Casimir inequalities for a spin-½ Heisenberg strip with four sites and two squares per cell

Each cell n ∈ ℤ has spins aₙ, bₙ, cₙ and dₙ of length ½ (ħ = 1), and

H = Σₙ [aₙ·bₙ + aₙ·cₙ + dₙ·aₙ₊₁ + aₙ·aₙ₊₁ + bₙ·dₙ + cₙ·bₙ₊₁].

Bound the ground-state energy per cell, e, in exact rationals by adding angular momenta.

Bounds and percentage ranges are rounded outwards (lower ends down, upper ends up), but a fraction's decimal after ≈ is rounded to the nearest. The gap and percentages come from the printed bounds.

Averaged over n, let x = ⟨aₙ·bₙ⟩, y = ⟨aₙ·cₙ + dₙ·aₙ₊₁⟩/2, z = ⟨aₙ·aₙ₊₁⟩ and u = ⟨bₙ·dₙ + cₙ·bₙ₊₁⟩/2, so that e = x + 2y + z + 2u. A block here is two groups of spins, with one coupling inside each and one between them. The pairs in a group of total length A add up to [A(A + 1) − Σs(s + 1)]/2, and groups of lengths A ≥ B have a scalar product in [−B(A + 1), AB]. A block's lowest level, averaged over its images under the lattice's symmetries, is a linear inequality on the means, and a linear program combines these.

Single bonds give x ≥ −3/4, y ≥ −3/4, z ≥ −3/4 and u ≥ −3/4, so e ≥ −3/4 − 3/2 − 3/4 − 3/2 = −9/2 = −4.5.

Blocks of three spins:
- a₁·(b₁ + c₁) ≥ −½×(1 + 1), so x + y ≥ −1 (the last optimum had −3/2).
- a₂·(d₁ + c₂) ≥ −½×(1 + 1), so y ≥ −1/2 (was −3/4).
- a₂·(a₁ + a₃) ≥ −½×(1 + 1), so z ≥ −1/2 (was −3/4).
- b₂·(c₁ + d₂) ≥ −½×(1 + 1), so u ≥ −1/2 (was −3/4).
Then e = (x + y) + y + z + 2u ≥ −1 − 1/2 − 1/2 − 1 = −3. An optimal point is x = −1/2, y = −1/2, z = −1/2, u = −1/2.

Blocks of four spins:
- b₂·(c₁ + a₂ + d₂) ≥ −½×(3/2 + 1), so x + 2u ≥ −5/4 (was −3/2).
- a₂·(d₁ + c₂ + a₃) ≥ −½×(3/2 + 1), so 2y + z ≥ −5/4 (was −3/2).
Then e = (x + 2u) + (2y + z) ≥ −5/4 − 5/4 = −5/2 = −2.5. An optimal point is x = −1/4, y = −5/12, z = −5/12, u = −1/2. Such blocks of five or six gain nothing in x, y, z and u alone.

All two-group blocks of up to six among nine consecutive spins (ordered a₁, b₁, c₁, d₁, a₂, …), with 21 unknowns, stay at −5/2.

From above, take products of blocks in which two groups at full length are coupled to their least total spin. The projection theorem gives the moments, and a bond between blocks has their product. Periods of 1 and 2 cells were searched.
- Single spins, repeated every two cells: point a₁, d₁, b₂, c₂ up and b₁, c₁, a₂, d₂ down. Then x = −1/4, y = −1/4, z = −1/4 and u = −1/4, so e ≤ −3/2 = −1.5.
- Pairs: nothing lower was found.
- Up to five spins, repeated every two cells: couple c₁ + a₂ + d₂ (spin 3/2) with b₂ to total spin 1, pointing down, so that, for example, ⟨c₁·b₂⟩ = −5/12, ⟨cᶻ₁⟩ = −5/12 and ⟨bᶻ₂⟩ = 1/4; likewise c₂ + a₃ + d₃ with b₃, pointing up. Then x = −5/12, y = −25/144, z = −25/144 and u = −5/12, so e ≤ −85/48 ≈ −1.7708.

Numerically, locally translation-invariant density matrices on 11 spins certify e ≥ −2.234 (1 s for the best cluster tried), and a matrix-product state of bond dimension 32 certifies e ≤ −2.167 (2 s). The gap between the rational bounds −5/2 and −85/48 is 0.729, about 34% of |e| ≈ 2.167. By the numerical bounds, the rational lower bound's own error is 36 to 46% of that gap.

The matrix-product state has x = −0.2951, y = −0.3636, z = −0.2701 and u = −0.4377 (uncertified). Its excess over −5/2 is the sum of each inequality's slack times its multiplier:

inequality | slack | multiplier | product
x + 2u ≥ −5/4 | 0.0795 | 1 | 0.0795
2y + z ≥ −5/4 | 0.2527 | 1 | 0.2527

These products, from the rounded means, add up to 0.3322.